Twelve strictly correlated electrons in a dome-shaped dot

In the continuous plane, twelve electrons have a density ρ ∝ (1 − r²/4)^(3/2) for r < 2. Pairs at distance d repel with w = 1/d. V is the least mean repulsion of any plan, a joint distribution of the 12 positions with density ρ.

Bounds on V are rounded outwards (lower ones down, upper ones up), and percentages come from the printed numbers unless stated otherwise.

A first bound uses only ∫r²ρ = 12·(8/7) = 96/7. As Σ_{i<j} d² = 12Σ|r_i|² − |Σr_i|², the mean d² of the 66 pairs is at most (2/11)·(96/7) ≈ 2.494, and since w is falling and convex in d², V is at least 66 times w at that d²: V ≥ 41.7.

Upper bounds. The mean number N(r) within r is 1, 2, … at r = 0.370, 0.530, 0.659, 0.774, 0.881, 0.984, 1.09, 1.19, 1.30, 1.43, 1.59. Cut ρ into 2400 thin annuli of equal weight, deal them into 200 equally likely configurations, optimize each one's angles and rotate it at random. Placing electrons at N(r) = t, 1 + t, 2 + t, … for 0 < t < 1 gives V ≤ 53.594, the zigzag t, 2 − t, 2 + t, 4 − t, 4 + t, … gives 53.481, and annealing the deal gives 53.444 (9 s).

Lower bounds. Suppose w ≥ g = u(r) + u(r′) + Σ_{l≤L} K_l(r, r′) cos lθ at all radii and mutual angles θ, where each kernel K_l is positive semidefinite. Summed over all pairs and self-pairs, its term is a sum of squared multipole moments, which average at least those of ρ (zero for l > 0). So V ≥ 11∫ρu + ½∬ρρK₀ − ½Σ∫ρK_l(r, r). A semidefinite program finds g in 20 radial splines, and interval arithmetic checks it everywhere, lowering it slightly where needed. Gaps to the best plan are relative to its repulsion:
L | unknowns | V ≥ | gap | time | g at r = r′ = 0.98
0 | 210 | 37.286 | 30% | 5 s | 0.510
1 | 420 | 47.522 | 11% | 8 s | 0.718 + 0.300 cos θ
2 | 630 | 51.209 | 4.2% | 7 s | 0.839 + 0.475 cos θ + 0.146 cos 2θ
3 | 840 | 52.670 | 1.4% | 8 s | 0.919 + 0.597 cos θ + 0.240 cos 2θ + 0.079 cos 3θ
4 | 1050 | 53.203 | 0.45% | 11 s | 0.973 + 0.682 cos θ + 0.308 cos 2θ + 0.129 cos 3θ + 0.041 cos 4θ
6 | 1470 | 53.388 | 0.10% | 15 s | 1.016 + 0.750 cos θ + 0.364 cos 2θ + 0.174 cos 3θ + 0.075 cos 4θ + 0.026 cos 5θ + 0.005 cos 6θ
8 | 1890 | 53.389 | 0.10% | 18 s | 1.016 + 0.750 cos θ + 0.364 cos 2θ + 0.174 cos 3θ + 0.075 cos 4θ + 0.026 cos 5θ + 0.005 cos 6θ
Terms of g under 0.0005 in size are left out.

So 53.389 ≤ V ≤ 53.444. What follows is uncertified. In the best plan, multipole fluctuations account for 6% of the unrounded gap (l = 0), 8% (l = 1), 13% (l = 2), 5% (l = 3), 7% (l = 4) and 4% (l = 5). The rest is any other l, w − g on the plan's pairs, and discretization.

The bound's derivative approximates the Kantorovich potential v = δV/δρ; a trap −v would balance the repulsion. The last three columns are averages over the best plan, for an electron at r and for the count within r:
r | N(r) | ρ | v − v(1.8) | r² × outward force | distance to nearest neighbour | count's variance
0.16 | 0.19 | 2.4 | 6.68 | 0.03 | 0.66 | 0.15
0.29 | 0.62 | 2.3 | 6.48 | 0.17 | 0.70 | 0.24
0.5 | 1.79 | 2.2 | 5.91 | 0.87 | 0.67 | 0.38
0.66 | 3.01 | 2.0 | 5.31 | 1.80 | 0.71 | 0.32
0.8 | 4.24 | 1.8 | 4.68 | 3.09 | 0.72 | 0.24
0.92 | 5.38 | 1.7 | 4.07 | 4.49 | 0.72 | 1.15
1 | 6.15 | 1.6 | 3.65 | 5.42 | 0.72 | 0.43
1.2 | 8.07 | 1.2 | 2.58 | 7.50 | 0.81 | 0.39
1.3 | 8.96 | 1.0 | 2.07 | 8.32 | 0.83 | 0.71
1.5 | 10.48 | 0.69 | 1.15 | 9.63 | 0.92 | 0.33
1.7 | 11.51 | 0.35 | 0.352 | 10.45 | 1.0 | 0.45
1.8 | 11.81 | 0.20 | 0 | 10.69 | 1.1 | 0.15

How closely the rounded series for g follow w at r = r′ = 0.98 (rounded and not yet lowered, they can slightly exceed it):
θ | w | L = 1 | L = 2 | L = 4 | L = 8
15° | 3.909 | 1.008 | 1.424 | 2.010 | 2.223
30° | 1.971 | 0.978 | 1.323 | 1.697 | 1.783
45° | 1.333 | 0.930 | 1.175 | 1.323 | 1.330
60° | 1.020 | 0.868 | 1.004 | 1.011 | 1.016
75° | 0.838 | 0.796 | 0.835 | 0.812 | 0.834
90° | 0.722 | 0.718 | 0.693 | 0.706 | 0.722
105° | 0.643 | 0.640 | 0.590 | 0.641 | 0.642
120° | 0.589 | 0.568 | 0.529 | 0.587 | 0.588
150° | 0.528 | 0.458 | 0.501 | 0.516 | 0.528
180° | 0.510 | 0.418 | 0.510 | 0.511 | 0.510

Each program's dual is a relaxed pair distribution. In any plan 12 + 2⟨Σ_{i<j} cos lθ⟩ is a mean square, but these distributions need to keep it nonnegative only for l ≤ L:
l | L = 1 | L = 2 | L = 4 | L = 8 | plan
1 | 0.4 | 0.1 | 0.2 | 0.3 | 0.3
2 | −115 | 1.6 | 0.3 | 0.3 | 0.3
3 | 44 | −104 | 3 | 0.7 | 0.4
4 | 125 | 53 | 7 | 9 | 9
5 | −37 | 23 | −58 | 3 | 2.5
6 | −82 | 102 | 71 | 1.4 | 1.3

Some of the plan's configurations, as radii and angles from the outermost, with their repulsion before rounding:
1.6 at 0°, 1.6 at 109°, 1.4 at 175°, 1.4 at 294°, 1.3 at 235°, 0.87 at 31°, 0.87 at 79°, 0.76 at 135°, 0.75 at 334°, 0.63 at 199°, 0.62 at 270°, 0.12 at 56°: repulsion 52.8
1.7 at 0°, 1.7 at 117°, 1.4 at 293°, 1.3 at 182°, 1.2 at 236°, 0.92 at 81°, 0.92 at 33°, 0.79 at 337°, 0.77 at 136°, 0.59 at 276°, 0.52 at 200°, 0.20 at 51°: repulsion 52.7
1.7 at 0°, 1.5 at 81°, 1.3 at 153°, 1.2 at 251°, 1.2 at 300°, 1.2 at 205°, 0.93 at 41°, 0.81 at 112°, 0.75 at 343°, 0.52 at 178°, 0.46 at 268°, 0.26 at 57°: repulsion 53.7
1.9 at 0°, 1.4 at 159°, 1.3 at 84°, 1.2 at 209°, 1.2 at 302°, 1.1 at 254°, 0.97 at 40°, 0.82 at 122°, 0.80 at 348°, 0.51 at 186°, 0.41 at 283°, 0.31 at 65°: repulsion 53.4
1.8 at 0°, 1.5 at 179°, 1.2 at 268°, 1.2 at 90°, 1.0 at 313°, 1.0 at 45°, 0.99 at 224°, 0.99 at 134°, 0.72 at 359°, 0.55 at 179°, 0.37 at 277°, 0.35 at 81°: repulsion 53.7